A correlation in the Ising model with couplings of both signs on the bilayer square lattice with two types of bond

The infinite bilayer square lattice has sites A and B in each cell (x,y). With a bare letter meaning cell 0, the bonds of type 1 are the translates of A–A(1,0), A–A(0,1), B–B(1,0) and B–B(0,1); those of type 2 are the translates of A–B. Each site has a spin + or −, and δᵢⱼ is 1 for equal spins and 0 otherwise. The Boltzmann weight has a factor (4/3)^δᵢⱼ for each bond of type 1 and (3/5)^δᵢⱼ for each bond of type 2. Up to a shift of the energy's zero, that is H = −ΣJσᵢσⱼ with βJ₁ = 0.144 and βJ₂ = −0.255. Bound ⟨δᵢⱼ⟩ on sites A and B, averaged over the lattice's symmetries, in any periodic Gibbs state.

Bounds are rounded outwards (lower ones down, upper ones up), and the gaps between them come from the printed numbers.

Averaging over lattice symmetries and reversing all spins keeps a state Gibbs. In a Gibbs state any finite set of free sites has Boltzmann probabilities given its boundary (the Dobrushin–Lanford–Ruelle equations), but the boundary's distribution is unknown. So any quantity's average lies between its least and greatest conditional mean, and terms that average to zero by symmetry may be added to it first. The tables give these conditional means, with one boundary state for each distinct row of means, and in each ⟨X⟩ is the wanted average.

Let site 0 = A be free, with the boundary 1 = A(1,0), 2 = A(−1,0), 3 = A(0,1), 4 = A(0,−1), 5 = B. Take X = δ₀₅.
boundary | odds +:− | X
+++++ | 256:135 | 256/391
++++− | 1280:243 | 243/1523
+++−+ | 16:15 | 16/31
+++−− | 80:27 | 27/107
++−−+ | 3:5 | 3/8
X is least at ++++−, so ⟨X⟩ ≥ 243/1523. X is greatest at +++++, so ⟨X⟩ ≤ 256/391.

Let sites 0 = A and 1 = B be free, with the boundary 2 = A(1,0), 3 = A(−1,0), 4 = A(0,1), 5 = A(0,−1), 6 = B(1,0), 7 = B(−1,0), 8 = B(0,1), 9 = B(0,−1). Take X = δ₀₁ and Y = (δ₂₆ + δ₃₇ + δ₄₈ + δ₅₉)/4. By symmetry ⟨X⟩ = ⟨Y⟩.
boundary | odds ++:+−:−+:−− | X | Y | X + (2/15)(X − Y) | X + (3/19)(X − Y)
++++++++ | 65536:34560:34560:6561 | 0.5105 | 1 | 0.445 | 0.433
+++++++− | 4096:3840:2160:729 | 193/433 | 3/4 | 0.405 | 0.398
++++++−− | 768:1280:405:243 | 3/8 | 1/2 | 0.358 | 0.355
+++++−−− | 6912:20480:3645:3888 | 0.3092 | 1/4 | 0.317 | 0.319
++++−−−− | 62208:327680:32805:62208 | 0.25658 | 0 | 0.29079 | 0.297
+++−+++− | 256:240:240:81 | 337/817 | 1 | 0.334 | 0.320
+++−++−+ | 256:240:240:81 | 337/817 | 1/2 | 0.401 | 0.399
+++−++−− | 48:80:45:27 | 3/8 | 3/4 | 0.325 | 0.316
+++−+−−+ | 48:80:45:27 | 3/8 | 1/4 | 0.392 | 0.395
+++−+−−− | 432:1280:405:432 | 0.33896 | 1/2 | 0.317 | 0.314
+++−−−−+ | 432:1280:405:432 | 0.33896 | 0 | 0.384 | 0.392
++−−++−− | 3:5:5:3 | 3/8 | 1 | 0.292 | 0.276
++−−−−++ | 3:5:5:3 | 3/8 | 0 | 0.425 | 33/76
X + (2/15)(X − Y) is least at ++++−−−−, so ⟨X⟩ ≥ 0.2907. X + (3/19)(X − Y) is greatest at ++−−−−++, so ⟨X⟩ ≤ 33/76.

Using every such identity gives a linear program for the boundary states' probabilities. Each row below adds one set of free sites, which replaces any that it contains. Gaps are relative to |⟨δᵢⱼ⟩ − 1/2|, the distance from random states, which is 0.138 at the last row's midpoint.
region added | unknowns | ⟨δᵢⱼ⟩ ≥ | ⟨δᵢⱼ⟩ ≤ | gap | time
each single site | 6 | 0.159 | 0.655 | 359% | 0.01 s
A, B | 22 | 0.291 | 0.434 | 104% | 0.01 s
A, A(0,1) | 70 | 0.313 | 0.413 | 72% | 0.04 s
A, B, A(0,1) | 288 | 0.343 | 0.381 | 28% | 0.1 s
A, A(1,0), A(0,1) | 560 | 0.343 | 0.381 | 28% | 0.6 s
A, B, A(1,0), A(0,1) | 528 | 0.343 | 0.381 | 28% | 0.7 s
A, A(0,1), B(0,1), A(1,1), A(0,2) | 1,088 | 0.343 | 0.381 | 28% | 6 s
A(1,−1), A, A(1,0), B(1,0), A(2,0), A(1,1) | 314 | 0.343 | 0.381 | 28% | 0.7 s

In row 6, the range is [0.276, 0.458] from one region and its own symmetries alone, the same with identities between single sites and [0.343, 0.381] with those between pairs. The largest shifts, in total variation, that each neighbour alone can cause in a site's distribution sum to as much as 4×35/248 + 1/4 ≈ 0.815, so Dobrushin's criterion proves the Gibbs state unique. With the weight (4/3)^(δᵢⱼ) changed to w^(δᵢⱼ), row 6 gives [0.373, 0.375] at w = 11/10, [0.365, 0.376] at w = 6/5, [0.231, 0.428] at w = 5/3 and [0.045, 0.746] at w = 5/2.